A spin glass with local fields on the two-leg ladder, repeating every 18 sites

The infinite two-leg ladder consists of the integer points (x, y) with y = 0 or 1, with metric R² = x² + y². Spins σ = ±1 have H = −Σ J σσ′ − Σ η σ, with bonds on the pairs at R² = 1. The couplings have period (9,0). A cell's sites are a (0,0), b (1,0), c (2,0), d (3,0), e (4,0), f (5,0), g (6,0), h (7,0), i (8,0), j (0,1), k (1,1), l (2,1), m (3,1), n (4,1), o (5,1), p (6,1), q (7,1), r (8,1). Two letters name a bond, which may cross into the next cell. Unless listed, J = 1 and η = 0.

Sample 1: J = −1 on aj, cd, de, fo, kl, lm; η = 1 on f; η = −2 on a, b, p; η = 2 on c, m, r.
Sample 2: J = −1 on ab, bk, ef, jk, pq; η = −1 on d, m; η = −2 on f, j, o, q; η = 2 on g, h, n, p.
Sample 3: J = −1 on bc, jr, no; η = −1 on d; η = −2 on o; η = 2 on f, r.
Sample 4: J = −1 on bk, ir, kl, no; η = 1 on f, o; η = 2 on a, d, n.

Bound each sample's ground-state energy per cell, E₀, over all configurations of the infinite lattice.

Per cell, E = −S + 2W, where S is the sum of the strengths |J| and |η|, and W is that sum over the broken (positive) terms. A loop with a negative product of J, or a path [a…b] with a negative product of J and its two end fields, must break one of these terms. If such loops and paths are weighted so that those through each term add to at most its strength, their total weight is at most W. Those tried here repeat no letter, paths have at most 6 terms, and loops must close in the infinite lattice.

Sample 1 has S = 40. Its shortest candidate has 3 terms ([bc]), and the best weights give W ≥ 1. Breaking bc in every cell would pay for it, but gives abkj no break. Allowing up to 4, 5 terms (13, 20 candidates) gives 7, 8.
The certificate puts weight 1 on [bc], abkj, [air], [clm], [pqr]; 1/2 on denm, efon, fgpo, [fgp], [fedm], [mnop]. So E₀ ≥ −40 + 2·8 = −24.
Setting σ = +1 only on d, j, k, m, r breaks bk, fo, ir, mn, qr, c, f (a single letter is a field), so W = 8 and E₀ = −24. The shortest loops and paths proved 13% of W. A ground state can break terms with spare strength only at zero density, and here these are cd, gh, hi, hq, jr, kl, a, b.

Sample 2 has S = 45. Its shortest candidates have 3 terms ([fg], [hq], [mn], [no], [op]), and the best weights give W ≥ 5. Breaking fg, hq, mn, no, op in every cell would pay for these, but gives abkj no break. Allowing up to 4, 5 terms (21, 42 candidates) gives 7, 8.
The certificate puts weight 1 on [fg], [hq], [mn], [no], [op], bclk, [def], [hiaj]. So E₀ ≥ −45 + 2·8 = −29.
Setting σ = −1 only on a, f, i, j, o, q, r breaks bk, fg, hi, hq, no, op, d, m, so W = 8 and E₀ = −29. The shortest loops and paths proved 63% of W. Strength is spare on ab, cd, dm, en, fo, gh, gp, ir, jk, jr, lm, pq, qr, g, j, p, q.

Sample 3 has S = 34. Its shortest candidate has 3 terms ([fo]), and the best weights give W ≥ 1. Breaking fo in every cell would pay for it, but gives airj no break. Allowing up to 4, 5 terms (5, 9 candidates) gives 4, 5.
The certificate puts weight 1 on [fo], airj, bclk, [def], [opqr]. So E₀ ≥ −34 + 2·5 = −24.
Setting σ = −1 only on c, d, e, l, m, n breaks ef, jr, kl, o, so W = 5 and E₀ = −24. The shortest loops and paths proved 20% of W. Strength is spare on ab, cd, dm, en, fg, gh, gp, hi, hq, jk, lm, mn, no, r.

Sample 4 has S = 35. Its shortest candidate has 3 terms ([no]), and the best weights give W ≥ 1. Breaking no in every cell would pay for it, but gives abkj no break. Allowing up to 4 terms (6 candidates) gives 3.
The certificate puts weight 1 on [no], abkj, hirq. So E₀ ≥ −35 + 2·3 = −29.
Setting σ = −1 only on k breaks ir, jk, no, so W = 3 and E₀ = −29. The shortest loops and paths proved 33% of W. Strength is spare on ai, bc, cd, cl, de, dm, ef, en, fg, fo, gh, gp, jr, kl, lm, mn, op, pq, a, d, f, n.

All this took 0.1 s.